Two unequal rooms joined by two doors

The hard box 0 < x < 25, 0 < y < 12 has a thin hard wall at x = 13, open for 0 < y < 2 and 3 < y < 12. Bound the lowest levels of the continuum −∇².

Bounds, including those on the lowest level's shift, are rounded outwards (lower ones down, upper ones up). Gaps, percentages and the shift come from the printed numbers.

Without the wall, the first levels are 769π²/90000 = 0.08433 and 1201π²/90000 = 0.1317. With the doors shut, the first is 313π²/24336 = 0.12694. At energy E, the mode sin qy with q = mπ/12 has κ = √(q² − E), and with unit value at the wall and zero at both ends, its slope drops there by D = κ(coth 13κ + coth 12κ).

Weinstein's method lowers the levels by relaxing ψ = 0 on the wall to the single condition ∫gψ dy = 0. Take g = 5 on (2, 2.25), 4 on (2.25, 2.75) and 12 on (2.75, 3), so that G = ∫g sin qy dy = [5 cos(2q) − cos(9q/4) + 8 cos(11q/4) − 12 cos(3q)]/q. At E = 0.0947:

m | κ | D | G | G²/D ≤
1 | 0.1617439i | −0.15793 | 3.9270 | −97.64
2 | 0.42362 | 0.8473 | 6.038 | 43.03
3 | 0.7226 | 1.445 | 5.393 | 20.13
4 | 1.001 | 2.002 | 2.368 | 2.81
5 | 1.2723 | 2.545 | −1.558 | 0.96
6 | 1.5404 | 3.081 | −4.544 | 6.71
7 | 1.8066 | 3.613 | −5.287 | 7.74
8 | 2.0717 | 4.143 | −3.615 | 3.16
9 | 2.336 | 4.672 | −0.507 | 0.06
10 | 2.600 | 5.200 | 2.462 | 1.17

The later terms add at most 11.21, for a total of at most −0.66. A negative total means that the constraint removes the one level below E, so λ₁ ≥ 0.0947. From above, let ψ solve −∇²ψ = Eψ in each room. Across the doors it is piecewise linear, with 0 at the ends and 0 at 1, 1 at 1.5, 3 at 3.5 and 6 at 7.5. Its transform is F = [−2 sin(q) + 4 sin(3q/2) − 2 sin(2q) − 6 sin(3q) + 21/4 sin(7q/2) + 25/12 sin(15q/2)]/q². At E = 0.0971:

m | κ | D | F | F²D ≤
1 | 0.1690i | −0.2054 | 27.142 | −151.3
2 | 0.4208 | 0.8416 | −8.410 | 59.6
3 | 0.7209 | 1.442 | −4.457 | 28.7
4 | 0.9998 | 2.000 | −0.005 | 0.1
5 | 1.2714 | 2.543 | −0.581 | 0.9
6 | 1.5396 | 3.079 | 0.666 | 1.4
7 | 1.806 | 3.612 | 2.219 | 17.8
8 | 2.071 | 4.142 | 1.037 | 4.5
9 | 2.3355 | 4.671 | −0.407 | 0.8
10 | 2.5994 | 5.199 | −0.768 | 3.1

The later terms add at most 32.8, for a total of at most −1.6. This has the sign of ∫|∇ψ|² − Eψ², so λ₁ ≤ 0.0971. With several functions of each kind the sums become matrices, whose negative eigenvalues count the levels. The first row below starts afresh, with a constant g on each piece of wall and a single hat function in each door, and later rows subdivide these, most finely near the wall's tips.

functions g, ψ | λ₁ | λ₂ | λ₃ | λ₄ | λ₁'s gap/shift | time
1, 2 | 0.0942 to 0.1011 | 0.1318 to 0.1321 | 0.2188 to 0.2246 | 0.3132 to 0.3202 | 22% | 0.2 s
4, 6 | 0.0947 to 0.0965 | 0.1318 to 0.1320 | 0.2192 to 0.2214 | 0.3136 to 0.3191 | 5.6% | 0.1 s
8, 13 | 0.09493 to 0.09521 | 0.1318 to 0.1320 | 0.2194 to 0.2198 | 0.3138 to 0.3147 | 0.88% | 0.2 s
18, 28 | 0.094985 to 0.095015 | 0.1318 to 0.1319 | 0.2194 to 0.2196 | 0.3139 to 0.3141 | 0.094% | 0.4 s

The shift of λ₁ from the shut room is 0.03192 to 0.03196, and the table divides by the first. That is 75% of what removing the wall would give, with 92% of it open.